Weighted clusters for the spin-1 bilinear-biquadratic model on the line graph of the sodalite net, J = (1, 1), b = −2

Spins 1 sit on the infinite line graph of the sodalite net (a site on each of its bonds, with two sites joined if those bonds meet). Its 3D cell has twelve sites (A1 to A12), and A6(1,0,0) is A6 shifted by (1,0,0) cells. Each cell's 36 bonds form two symmetry classes:
class 1, J₁ = 1: A1–A3, A1–A5, A1–A6, A1–A10, A2–A3, A2–A7, A2–A10, A2–A11, A3–A6(1,0,0), A3–A7(0,−1,0), A4–A7, A4–A8, A4–A9, A4–A11, A5–A9(0,−1,0), A5–A10(0,0,1), A5–A12, A6–A8(−1,−1,−1), A6–A12, A7–A8(0,0,−1), A8–A12, A9–A11(−1,0,0), A9–A12, A10–A11(−1,−1,−1) (making a connected net)
class 2, J₂ = 1: A1–A2, A1–A12, A2–A4, A3–A8(0,−1,−1), A3–A10, A4–A12, A5–A6, A5–A11(−1,−1,0), A6–A7(−1,−1,0), A7–A11, A8–A9, A9–A10(0,1,1) (making squares)
H = Σ J [Sᵢ·Sⱼ + b (Sᵢ·Sⱼ)²] counts each bond once, with b = −2 and ħ = 1. Bound the ground-state energy per site, e.

Bounds are rounded outwards (lower ones down, upper ones up), and a tiny safety margin can shift even round values. Gaps and percentages come from the printed numbers.

Let c₁, c₂ be the means of ⟨S·S⟩ over each class and q₁, q₂ those of ⟨(S·S)²⟩ over each class. Then e = 2c₁ + c₂ − 4q₁ − 2q₂. One bond has S·S = −2, −1, 1 at total spin 0, 1, 2, with levels −10, −3, −1. Term by term, e ≥ −3 × 10 = −30.0000.

Any state bounds e from above. These repeat a unit along the given cell vectors, perhaps with commuting or disjoint gates on top, so that interval arithmetic can evaluate them on the infinite lattice.
optimized unit | repeated by | e ≤
twelve unentangled spins | (1,0,0) (0,1,0) (0,0,1) | −12 + 10⁻⁶
two 10-site and one 4-site cluster | (1,1,0) (1,0,1) (0,1,1) | −13.3784
two 10-site and one 4-site cluster joined by six 3-site gates | (1,1,2) (1,0,0) (0,1,0) | −13.8360

For Anderson's cluster bound, spread one cell's total couplings, 24 for c₁, 12 for c₂, −48 for q₁ and −24 for q₂, over the matching terms in a cluster, to make an operator W. Averaged over its symmetry copies, ⟨W⟩ = 12e in the ground state, so e ≥ λ/12 for its lowest eigenvalue λ. The weights can be tuned, and other terms added with weights that cancel over equivalent places, since neither changes that average. These are six of 38 clusters tried with tuned weights, each the best trade-off of bound and simplicity in its size range, except V, picked as a weaker contrast:
I, a triangle: A1, A2, A10
II, A1 with four of its six neighbours: A1, A2, A3, A10, A5
III, A1 with its six neighbours: A1, A2, A12, A3, A5, A6, A10
IV, A1 with its six neighbours and one further site: A1, A2, A12, A4, A3, A5, A6, A10
V, a class-2 bond with six of its eight neighbours: A1, A2, A4, A12, A5, A6, A7, A11
VI, a class-2 bond with its eight neighbours: A1, A2, A3, A10, A4, A12, A5, A6, A7, A11

The table has certified lower bounds on e, with the number of free weights in brackets. The gap is from a row's best bound to the best trial state's energy, relative to 5.8360, that state's depth below the infinite-temperature energy −8.
cluster | sites | bonds by class | equal weights | tuned weights | added pair terms | added four-site terms | gap | seconds
I | 3 | 2+1 | −18.0001 | none free | none free | not run | 71% | <0.1
II | 5 | 5+2 | −17.2517 | −16.4120 (10) | none free | −16.4120 (11) | 44% | 0.1
III | 7 | 8+4 | −16.2016 | −14.9776 (4) | none free | none free | 20% | 0.6
IV | 8 | 8+6 | −16.2783 | −14.9760 (6) | −14.9590 (10) | −14.9589 (20) | 19% | 4
V | 8 | 8+6 | −17.3741 | −16.2741 (4) | none free | −16.2739 (5) | 42% | 1
VI | 10 | 12+7 | −15.9650 | −14.8017 (12) | −14.7488 (16) | not run | 16% | 19
On VI, tuned weights close 55% of the gap from −15.9650 and added pair terms 2.5%. The 7 sites of III beat the 8 of V by 1.2963.

Number the sites of VI from 1 to 10. Each row's terms share its weight evenly.
for | terms | equal weight | mean in a ground state of that W | tuned weight
c₁ | 1–3, 1–4, 2–3, 2–4 | 8 | −0.227 | 32
c₁ | 1–7, 1–8, 2–9, 2–10 | 8 | −0.604 | −16.9
c₁ | 5–9, 5–10, 6–7, 6–8 | 8 | −0.709 | 8.9
c₂ | 1–2 | 12/7 | −0.284 | −3.2
c₂ | 1–6, 2–5 | 24/7 | −0.317 | 0.2
c₂ | 3–4 | 12/7 | −1.362 | 5.4
c₂ | 5–6 | 12/7 | −0.455 | 1
c₂ | 7–8, 9–10 | 24/7 | −0.521 | 8.6
q₁ | 1–3, 1–4, 2–3, 2–4 | −16 | 2.018 | −8
q₁ | 1–7, 1–8, 2–9, 2–10 | −16 | 2.530 | −47.7
q₁ | 5–9, 5–10, 6–7, 6–8 | −16 | 2.670 | 7.7
q₂ | 1–2 | −24/7 | 1.878 | −20.9
q₂ | 1–6, 2–5 | −48/7 | 2.219 | −14.8
q₂ | 3–4 | −24/7 | 3.362 | 2.5
q₂ | 5–6 | −24/7 | 1.990 | 1
q₂ | 7–8, 9–10 | −48/7 | 2.521 | 8.2
Equal weights let q₂ be 1.878 on 1–2 but 3.362 on the equivalent 3–4. Tuning gives these two terms the weights −21 and 2.5, and both means become 2.288 in a mixture of the tuned W's lowest states. For total Sᶻ = 0, 1, 2, 3, 4, W's lowest levels are −177.6991, −177.6991, −177.6348, −177.0402, −176.2605, and no other sector goes below the least of them. With these rounded weights, interval Cholesky factorization proves W ≥ −177.6991, so e ≥ −14.8083. The table's −14.8017 comes from a separate certificate, with the weights tuned to seven decimals.

That optimum still tells apart operators that the lattice makes equivalent. Added terms equalize the set below, the best of up to four tried, using two of the four further free weights.
added terms | mean beforehand | weight
(S·S)² on 1–9, 1–10, 2–7, 2–8 | 1.803 | −9.46
(S·S)² on 3–5, 3–6, 4–5, 4–6 | 1.901 | 6.48
(S·S)² on 5–7, 5–8, 6–9, 6–10 | 2.050 | 2.98
The 16 earlier weights are now 16.9, 1.52, 5.58, 10.55, −13.34, 6.71, 0.18, 7.9, −23.84, −29.49, 5.33, −8.18, −27.06, 4.54, 0.37, 6.33. With this rounding, W ≥ −177.0008, so e ≥ −14.7501, a gain of 0.0582. The table's −14.7488 comes from a separate certificate, with all 16 free weights tuned to seven decimals.

The best lower bound is the table's entry for VI with added pair terms, whose certificate isn't printed. So −14.7488 ≤ e ≤ −13.8360, which is 1.8360 to 2.7488 below the unentangled state's −12. Diagonalizing 12 sites with periods (1,0,0) (0,1,0) (0,0,1) gives an uncertified −14.7042.
uncertified mean | optimum of cluster VI | best trial state | difference × coefficient in e
c₁ | −0.3679 | −0.2903 | 0.1552
c₂ | −0.4309 | −0.3462 | 0.0847
q₁ | 2.2571 | 2.1313 | 0.5032
q₂ | 2.2768 | 2.1921 | 0.1694
The last column adds up to 0.9125, which differs from cluster VI's gap of 0.9128 owing to rounding.

Retuning cluster IV, without added terms, at other values of b gives these bounds, beside its uncertified means:
b | e ≥ | c₁ | c₂ | q₁ | q₂
−3.5 | −25.3859 | −0.36 | −0.36 | 2.32 | 2.31
−3 | −21.9144 | −0.36 | −0.36 | 2.32 | 2.31
−2.5 | −18.4441 | −0.37 | −0.37 | 2.31 | 2.31
−1.5 | −11.5123 | −0.38 | −0.38 | 2.31 | 2.30
−1 | −8.0703 | −0.42 | −0.41 | 2.28 | 2.27
0 | −1.6667 | −0.54 | −0.59 | 1.64 | 1.64
Used as a trial state at another b, the original ground state has energy e + (2q₁ + q₂)(b + 2), which can't be below that row's bound. Since e ≤ −13.8360, b = 0 gives 2q₁ + q₂ ≥ (−1.6667 + 13.8360)/2 ≥ 6.084 and b = −3.5 gives 2q₁ + q₂ ≤ (−25.3859 + 13.8360)/(−1.5) ≤ 7.700.